A donor in a parabolic dot and a tilted magnetic field

The dot has frequency 1 along an axis at sin²θ = 0.64 to z, and 0.25 across it, and B = 1 lies along z. In effective atomic units and without spin, H = ½(p + A)² + 0.33125x² + 0.03125y² + 0.2z² + 0.45xz − 1/r, with A = (−½y, ½x, 0). Enclose E, the lowest level with odd parity under inversion, in the 3D continuum.

Bounds, including intermediate ones, are rounded outwards (lower ones down, upper ones up), and each ε up to which W ≥ 0 is proved is rounded down. Gaps and percentages come from the printed numbers.

Expanded, H = H₀ − 1/r with H₀ = ½p² + 0.45625x² + (5/32)y² + 0.2z² + 0.45xz + ½L_z. Its normal modes have Ω⁶ − 2.125Ω⁴ + 0.52890625Ω² − 1/256 = 0, or Ω = 0.08728, 0.5281 and 1.356, with one quantum of 0.08728 for the odd parity. So its spectrum in the sector starts at E₀ ≈ 1.073.

By the diamagnetic inequality, 0.355(p + A)² − 1/r ≥ −0.5/0.71. The rest of H is at least 0.5191, so E ≥ −0.1852. Giving 0.095p² to the attraction puts its level n = 2 at −0.125/0.19. Then H₀ − 0.095p² has Ω⁶ − 1.81625Ω⁴ + 0.35216Ω² − 8.0051e-5 = 0, or Ω = 0.015086, 0.46952 and 1.2632, with one quantum of 0.015086 for the odd parity, so it's at least 0.8889. Together, E ≥ 0.2310. From above, the trial function r e^(−λr) with nℓ, m = 2p, −1 has ⟨H⟩ = 0.5λ² − 0.5λ − 0.5 + 2.1375/λ², and λ = 1.6 gives E ≤ 0.8150.

To prove E ≥ ε, show that H − ε has no negative eigenvalue. For a share t of the kinetic energy, write H − ε = [t(p² + λ²)/2 − 1/r] + W. The bracket is diagonal in the Sturmians, which are Coulomb functions with the common exponent λ and ⟨1/r⟩ = 1. Its entries are tλn − 1, with n = radial nodes + ℓ + 1, so only the first few are negative. If W ≥ 0, then W ≥ WP(PWP)⁻¹PW for any projector P (Aronszajn), and with P on a few Sturmians that leaves a finite matrix.

Now P takes all Sturmians with n ≤ N. The upper bound is Rayleigh–Ritz's in the same shells, with its own λ, and both are checked in interval arithmetic.
N | functions | λ | t | lower | upper | gap/binding | seconds, given λ
2 | 3 | 2.2 | 0.191 | 0.425 | 0.72 | 0.51 | 0.03
3 | 6 | 2.5 | 0.15 | 0.468 | 0.64 | 0.30 | 0.02
4 | 16 | 3 | 0.1104 | 0.479 | 0.537 | 0.10 | 0.04
6 | 47 | 3 | 0.108 | 0.4926 | 0.5029 | 0.018 | 0.05
8 | 104 | 3 | 0.1075 | 0.49520 | 0.49681 | 0.0028 | 0.2
11 | 250 | 4 | 0.0652 | 0.495851 | 0.496009 | 2.7e-4 | 0.6
14 | 511 | 4 | 0.06519 | 0.495912 | 0.495924 | 2.1e-5 | 7
With E₀ ≈ 1.0729329, the binding energy obeys 0.577008 ≤ E₀ − E ≤ 0.577021, and relative gaps use its lower end. The earlier lower bounds fall short of the best upper one by 118% (diamagnetic inequality) and 46% (shared kinetic energy).

Keeping only the lowest angular momenta, at N = 11 and the same λ, with t searched afresh:
max ℓ | its weight in ψ at N = 14 (uncertified) | lower | upper
1 | 0.9065 | 0.462 | 0.61
3 | 0.0835 | 0.4933 | 0.513
5 | 0.0089 | 0.49553 | 0.4986
7 | 0.0010 | 0.49580 | 0.49633

At N = 11 and λ = 4, a small t leaves more Sturmians with tλn < 1, and a large t makes W ≥ 0 fail sooner:
t | 1/(tλ) | W ≥ 0 is proved up to ε = | lower
0.007 | 35.7 | 1.0111 | none found
0.02 | 12.5 | 0.8962 | none found
0.04 | 6.25 | 0.7193 | 0.4937
0.0652 | 3.83 | 0.4959 | 0.495851
0.13 | 1.92 | −0.0824 | −0.083

The best Ritz function's moments (uncertified), with the first trial's in brackets, are ⟨1/r⟩ ≈ 0.637 (0.800), ⟨x²⟩ ≈ 0.939 (1.17), ⟨y²⟩ ≈ 1.72 (1.17), ⟨z²⟩ ≈ 1.18 (0.586), ⟨xz⟩ ≈ −0.609 (0) and ⟨L_z⟩ ≈ −1.01 (−1.00).

Other levels, bounded the same way:
sector | level | lower | upper | level − E ≥ | ≤
even ℓ | 1 | −0.09088 | −0.09087 | −0.58681 | −0.58678

Varying B:
B | E₀ | binding at least | at most
0.35 | 0.9501 | 0.48686 | 0.48700
0.7 | 0.9924 | 0.53168 | 0.53184
1 | 1.073 | 0.57700 | 0.57703
1.4 | 1.214 | 0.63725 | 0.63746